A sum of squares for a Heisenberg magnet on a graph of six sites and nine bonds

Site i has spin sᵢ and spin vector Sᵢ (ħ = 1). Enclose the lowest eigenvalue E₀ of
  H = S₁·S₂ + S₁·S₃ + 3S₁·S₄ + S₂·S₄ + 3S₂·S₅ + S₃·S₄ + 3S₃·S₅ + S₄·S₅ + S₅·S₆, with all spins 1/2

Bounds are rounded outwards (lower ones down, upper ones up). Percentages come from the rounded numbers as printed.

The aim is to write the energy as a constant plus squares A†A, whose means cannot be negative. Write [i j] for 4Sᵢ·Sⱼ. For spins ½, [i j]² = 3 − 2[i j] and [i j][j k] + [j k][i j] = 2[i k]. H is unchanged by the site permutation (2 3). Average the ground state over the group that this generates, and write ≃ between operators that then have equal means. Let K = 4H ≃ 2[1 2] + 3[1 4] + 2[2 4] + 6[2 5] + [4 5] + [5 6], and take
  A₁ = [1 6] + [4 6]
    A₁² = 6 − 2[1 6] + 2[1 4] − 2[4 6]
  A₂ = 2 + [1 4] − 4[1 5] − 3[4 5]
    A₂² = 82 + 26[1 4] − 54[1 5] − 38[4 5]
  A₃ = 12 + 3[1 5] + 3[2 5] + 3[3 5] + 3[4 5] + [5 6]
    A₃² = 255 + 54[1 5] + 54[2 5] + 54[3 5] + 54[4 5] + 22[5 6] + 18[1 2] + 18[1 3] + 18[1 4] + 6[1 6] + 18[2 3] + 18[2 4] + 6[2 6] + 18[3 4] + 6[3 6] + 6[4 6] ≃ 255 + 54[1 5] + 108[2 5] + 54[4 5] + 22[5 6] + 36[1 2] + 18[1 4] + 6[1 6] + 18[2 3] + 36[2 4] + 12[2 6] + 6[4 6]
Let W = 3A₁² + A₂² + A₃², and compare it with the energy term by term:
operator | coefficient in W | in 18K
[1 2] | 36 | 36
[1 4] | 3·2 + 26 + 18 = 50 | 54
[2 4] | 36 | 36
[2 5] | 108 | 108
[4 5] | −38 + 54 = 16 | 18
[5 6] | 22 | 18
[1 6] | 3·(−2) + 6 = 0 | 0
[4 6] | 3·(−2) + 6 = 0 | 0
[1 5] | −54 + 54 = 0 | 0
[2 3] | 18 | 0
[2 6] | 12 | 0
1 | 3·6 + 82 + 255 = 355 | 0
So 18K ≃ W − 355 + 4[1 4] + 2[4 5] − 4[5 6] − 18[2 3] − 12[2 6]. As ⟨W⟩ ≥ 0 and each bracket is −3 or 1, 4E₀ ≥ (−355 − 12 − 6 − 4 − 18 − 12)/18 = −407/18 ≥ −22.6112.

For an upper bound, take the state with
  S₂ + S₃ (spin 1) and S₅ coupled to spin 1/2 up, with scalar product −1 and ⟨S₂ᶻ⟩ = ⟨S₃ᶻ⟩ = 1/3, ⟨S₅ᶻ⟩ = −1/6
  the singlet S₁·S₄ = −3/4
  S₆ᶻ = 1/2
In a group of sites at its largest spin p, Sᵢ acts as sᵢ/p times the group's spin, and an inner bond gives sᵢsⱼ. The moments follow from a rule: if spins p and q are coupled to total spin S with Sᶻ = S, the first has the mean z component [S(S+1) + p(p+1) − q(q+1)]/(2S + 2). A bond between separate factors of the state gives ⟨Sᵢᶻ⟩⟨Sⱼᶻ⟩. This gives ⟨H⟩ = 3·(−3/4) + 3·(−1/2) + 3·(−1/2) + (−1/6)·(1/2) = −16/3 ≤ −5.3333.

Hence −5.6528 ≤ E₀ ≤ −5.3333, a gap of 6.0% of the trial energy's depth below the spectrum's mean (at 0). Numerically (uncertified) E₀ ≈ −5.4248, so the lower bound has 71% of the slack.